Heat-bath dynamics of a binary source with two bits of memory

A doubly infinite stationary sequence of bits continues with a 1 after 00, 01, 10 and 11 with probabilities 3/4, 1/3, 1/2 and 1/3. At rate 1 each site is redrawn given all the others. Bound the generator's gap Δ in equilibrium.

All bounds are rounded outwards (lower ones down, upper ones up), and net rates are rounded down. The percentage width comes from the printed bounds.

Minus the generator is H = Σhᵢ, with projectors hᵢ = 1 − (conditional average over site i). In each context, with a dot for that site, the odds of 0:1 are
1:16 in 00·00
3:16 in 00·01 10·00
3:4 in 00·10 00·11 01·00 11·00
9:4 in 01·01 10·10 10·11 11·01
3:1 in 01·10 01·11 11·10 11·11
9:16 in 10·01

Path coupling gives Δ ≥ κ if a one-site difference between two copies always heals faster, by κ, than it spreads. It spreads to a neighbour at the difference of that neighbour's two flip rates. The worst contexts, one for each net rate:
context | healing rate | spreading rates at offsets −2,−1,1,2 | net
0000·0010 | 1 | 32/323, 44/119, 132/247, 24/91 | −59/221
0100·0101 | 1 | 24/91, 132/247, 9/28, 96/475 | −0.322
0100·0001 | 1 | 24/91, 132/247, 44/119, 96/475 | −0.371
0100·0110 | 1 | 24/91, 132/247, 9/28, 24/91 | −0.384
0100·0010 | 1 | 24/91, 132/247, 132/247, 24/91 | −0.597
So it fails.

H² is H plus anticommutators, and only nearby ones can be negative. They obey {hᵢ,hⱼ} ≥ −c(hᵢ + hⱼ), with c the largest canonical correlation below 1 between the two sites, given the rest. The leading cases at each distance, one for each nonzero value:
context | joint weights | c²
00··00 | [[3,48], [48,64]] | 2112²/(51·112·51·112) = 1936/14161
00··01 | [[9,48], [144,64]] | 6336²/(57·208·153·112) = 5808/29393
00··10 | [[9,12], [48,16]] | 432²/(21·64·57·28) = 81/931
01··01 | [[27,48], [36,16]] | 1296²/(75·52·63·64) = 243/2275
01··10 | [[27,12], [12,4]] | 36²/(39·16·39·16) = 9/2704
10··01 | [[27,144], [144,64]] | 19008²/(171·208·171·208) = 17424/61009
00·0·00 | [[3,48], [48,256]] | 1536²/(51·304·51·304) = 1024/104329
00·0·01 | [[9,48], [144,256]] | 4608²/(57·400·153·304) = 3072/153425
00·0·10 | [[9,12], [144,64]] | 1152²/(21·208·153·76) = 768/29393
01·0·01 | [[27,144], [36,64]] | 3456²/(171·100·63·208) = 2304/43225
01·0·10 | [[27,36], [36,16]] | 864²/(63·52·63·52) = 576/8281
10·0·01 | [[27,144], [144,256]] | 13824²/(171·400·171·400) = 9216/225625
So c ≤ 132/247 and 24/91 at distances 1 and 2: H² ≥ (1 − 2Σc)H has coefficient −0.596 and fails.

The transfer matrix on 00, 01, 10, 11 is [[3,9,0,0], [0,0,8,4], [6,6,0,0], [0,0,8,4]]/12. From x(x − 1)(12x² + 5x + 2) = 0 its top eigenvalue is 1, with left vector (4, 6, 6, 3) and right (1, 1, 1, 1). So P(000) = 1/19, P(001) = 3/19, P(010) = 4/19, P(011) = 2/19, P(100) = 3/19, P(101) = 3/19, P(110) = 2/19, P(111) = 1/19.

Upper bounds. A test function Σₓe^(ikx)uₓ gives Δ ≤ f/S, its Dirichlet form over its variance, per site. Below, [w] is 1 where the string w occurs and 0 elsewhere. For u = [0] at k = 2π/3, f sums probability × rate × |change|² over one direction of each move that contributes: 00(1→0)00 1/19 × 1/17 × 1; 00(1→0)01 1/19 × 3/19 × 1; 00(1→0)1 1/19 × 3/7 × 1; 10(1→0)00 1/19 × 3/19 × 1; 10(1→0)01 1/19 × 9/25 × 1; 10(1→0)1 1/19 × 9/13 × 1; 1(1→0)00 1/19 × 3/7 × 1; 1(1→0)01 1/19 × 9/13 × 1; 1(1→0)1 1/19 × 3/4 × 1. S is the Fourier sum of the covariances at all distances. The best few distinct bounds from each length of string, with k the best multiple of π/2 or π/3 for each u:
u | mean | covariance at distance 0, 1, … | k | S | f | Δ ≤
[0] | 10/19 | 90/361, −24/361, −5/361 | 2π/3 | 558/1501 | 0.196 | 0.528
[00] | 4/19 | 60/361, 3/361, −45/1444 | 2π/3 | 324/1501 | 0.1567 | 0.726
[01] | 6/19 | 78/361, −36/361, 2/361 | 2π/3 | 522/1501 | 0.255 | 0.734
[010] | 4/19 | 60/361, −16/361, 28/1083 | 2π/3 | 940/4503 | 0.1524 | 0.731
[101] | 3/19 | 48/361, −9/361, 10/361 | π | 14/57 | 0.2048 | 0.834
[1001] | 9/76 | 603/5776, −81/5776, −81/5776, 45/2888 | 2π/3 | 0.1713 | 0.1273 | 0.744
Optimizing u on 3, 4, 5, 7, 9 sites (4, 8, 16, 64, 256 parameters, 0.6 s) gives Δ ≤ 0.4844, 0.4817, 0.4814, 0.4813, 0.4813 at k = 17π/24.

Lower bounds. Let εₘ be the least nonzero level of m consecutive terms with the worst fixed boundary. Terms more than 2 apart commute, so their products are ≥ 0, and ‖h‖ ≤ 1. Squaring the block and adding its translates, as Knabe did, then gives Δ ≥ (mεₘ − 2²)/(m − 2), which no length below makes positive. A semidefinite program also finds a γ for which H² − γH splits into positive m-term pieces and positive distant products, so Δ ≥ γ.
m | largest matrix | εₘ ≥ | that boundary | unknowns in the program | γ | seconds
3 | 8 | 0.4900 | 10…01 | 96 | 0.440 | 0.08
4 | 16 | 0.4997 | 01…01 | 448 | 0.4729 | 0.2
5 | 32 | 0.4751 | 10…01 | 1920 | 0.4790 | 2
6 | 64 | 0.4706 | 10…01 | – | not run | 0.03
7 | 128 | 0.4828 | 01…01 | – | not run | 0.1
8 | 256 | 0.4791 | 10…01 | – | not run | 0.5

So 0.4790 ≤ Δ ≤ 0.4813, a width of 0.48% of the upper bound.